Rydberg blockade on a 16-site patch of the triangular lattice, at detuning Δ = 0.5

16 atoms sit on a triangular grid of spacing 1 (dots are empty):
   1   2   .   .
 3   4   5   6
   7   8   9  10
11  12  13  14
  15  16   .   .
A radius of 1.3 blockades 33 pairs. No such pair may be doubly excited. In units of half the Rabi frequency, H = −Σ σˣᵢ − Δk on the allowed configurations, where k counts excited atoms and Δ = 0.5. Bound the lowest energy E₀.

Bounds, including those on Hψ/ψ, ⟨k⟩ and the cliques' levels, are rounded outwards (lower ones down, upper ones up). Widths come from the printed bounds.

Keeping the blockade only inside the cliques {1,3}, {2}, {4,5,8}, {6,9,10}, {7,11}, {12,15,16}, {13,14} enlarges the space, which can only lower the energy. Each clique is then a superatom whose drive grows as √size, with lowest level −(0.5 + √(0.25 + 4×3))/2 = −2, −(0.5 + √(0.25 + 4×2))/2 > −1.687 and −(0.5 + √(0.25 + 4×1))/2 > −1.281, so E₀ ≥ −3×2 − 3×1.687 − 1.281 = −12.342.

Off-diagonal elements are ≤ 0, so E₀ ≥ min Hψ/ψ for any ψ > 0 (Barta). The N(k) configurations with k excitations leave at most F(k) atoms free to be excited. Take ψ = 0.78ᵏ. Then Hψ/ψ (last column) is lowest for an excited set that leaves the most free:
k | N | such a set | its free atoms | F | −k/0.78 − 0.5k − 0.78F ≥
0 | 1 | {} | {1…16} | 16 | −12.48
1 | 16 | {1} | {5…16} | 12 | −11.15
2 | 87 | {2,3} | {6,8…16} | 10 | −11.37
3 | 197 | {2,3,6} | {8,11…16} | 7 | −10.81
4 | 183 | {2,3,6,14} | {8,11,12,15,16} | 5 | −11.03
5 | 69 | {2,3,6,8,14} | {11,15,16} | 3 | −11.26
6 | 11 | {2,3,6,8,11,14} | {16} | 1 | −11.48
7 | 1 | {2,3,6,8,11,14,16} | {} | 0 | −12.48
So this ψ gives E₀ ≥ −12.48. From above, ψ = 0.7ᵏ weights the rows by N×0.49ᵏ ≈ 1, 7.84, 20.9, 23.2, 10.5, 1.95, 0.152, 0.00678. The unrounded weights give ⟨k⟩ ≥ 2.624, so E₀ ≤ −(0.5 + 2/0.7)⟨k⟩ ≤ −8.80.

Now let ψ be any function of k. Barta gives E₀ ≥ −11.11 if every ratio r(k) = ψ(k+1)/ψ(k) has F(k)r(k) ≤ 11.11 − 0.5k − k/r(k−1). Rounding each down:
  r(0) = 11.11/16 → 0.694
  r(1) = (11.11 − 0.5 − 1/0.694)/12 → 0.764
  r(2) = (11.11 − 1 − 2/0.764)/10 → 0.749
  r(3) = (11.11 − 1.5 − 3/0.749)/7 → 0.8
  r(4) = (11.11 − 2 − 4/0.8)/5 → 0.822
  r(5) = (11.11 − 2.5 − 5/0.822)/3 → 0.842
  r(6) = (11.11 − 3 − 6/0.842)/1 → 0.984
and finally 11.11 − 3.5 − 7/0.984 ≈ 0.50 ≥ 0. This is a tridiagonal eigenproblem with squared off-diagonals (k+1)F(k) = 16, 24, 30, 28, 25, 18, 7. Rayleigh's upper bound replaces F(k) by its mean (k+1)N(k+1)/N(k), giving 16, 2²×87/16 ≈ 21.8, 3²×197/87 ≈ 20.4, 4²×183/197 ≈ 14.9, 5²×69/183 ≈ 9.43, 6²×11/69 ≈ 5.74, 7²×1/11 ≈ 4.45.

Or each excited atom brings its own factor:
atoms | neighbours | factor | true occupation ≈
1, 10, 15 | 1: {2,3,4} | 0.71 | 0.07
2, 3, 6, 11, 14, 16 | 2: {1,4,5} | 0.89 | 0.46
5, 7, 13 | 5: {2,4,6,8,9} | 0.71 | 0.03
4, 9, 12 | 4: {1,2,3,5,7,8} | 0.3 | 0.01
8 | 8: {4,5,7,9,12,13} | 0.89 | 0.44
Of the 565 configurations, none is worse than the first of these three:
  {4,9,12} excited, none free: −1.5 − 3/0.3 ≥ −11.500
  {1,5,7,10,13,15} excited, none free: −3 − 6/0.71 ≥ −11.451
  none excited, all free: −6×0.71 − 7×0.89 − 3×0.3 ≥ −11.390
So E₀ ≥ −11.500, against −12.48 with one factor.

Barta's and Rayleigh's bounds, each optimized separately, with parameters counted after symmetry and widths relative to the 5.9152 that driving provably gains below −3.5:
  ψ(k), from the two tridiagonal eigenvalues (7 parameters): [−11.1038, −8.8800], 38%
  a factor per excited atom (5 parameters): [−11.3989, −9.3697], 34%
  × a function of k (11 parameters): [−10.3588, −9.3844], 16%
  × a factor per free atom (16 parameters): [−9.6118, −9.4100], 3.4%
  × pair factors at distance 2 in the blockade graph (24 parameters): [−9.4938, −9.4132], 1.4%
  eigenvector (all 565 configurations): [−9.4153, −9.4152]

Elsewhere ψ(k) gives [−3.37, −3.20] at Δ = −4, [−9.42, −7.69] at Δ = 0, [−17.93, −15.81] at Δ = 2 and [−140.36, −140.22] at Δ = 20. For large Δ the ends approach −7Δ − 7/Δ and −7Δ − 4.45/Δ.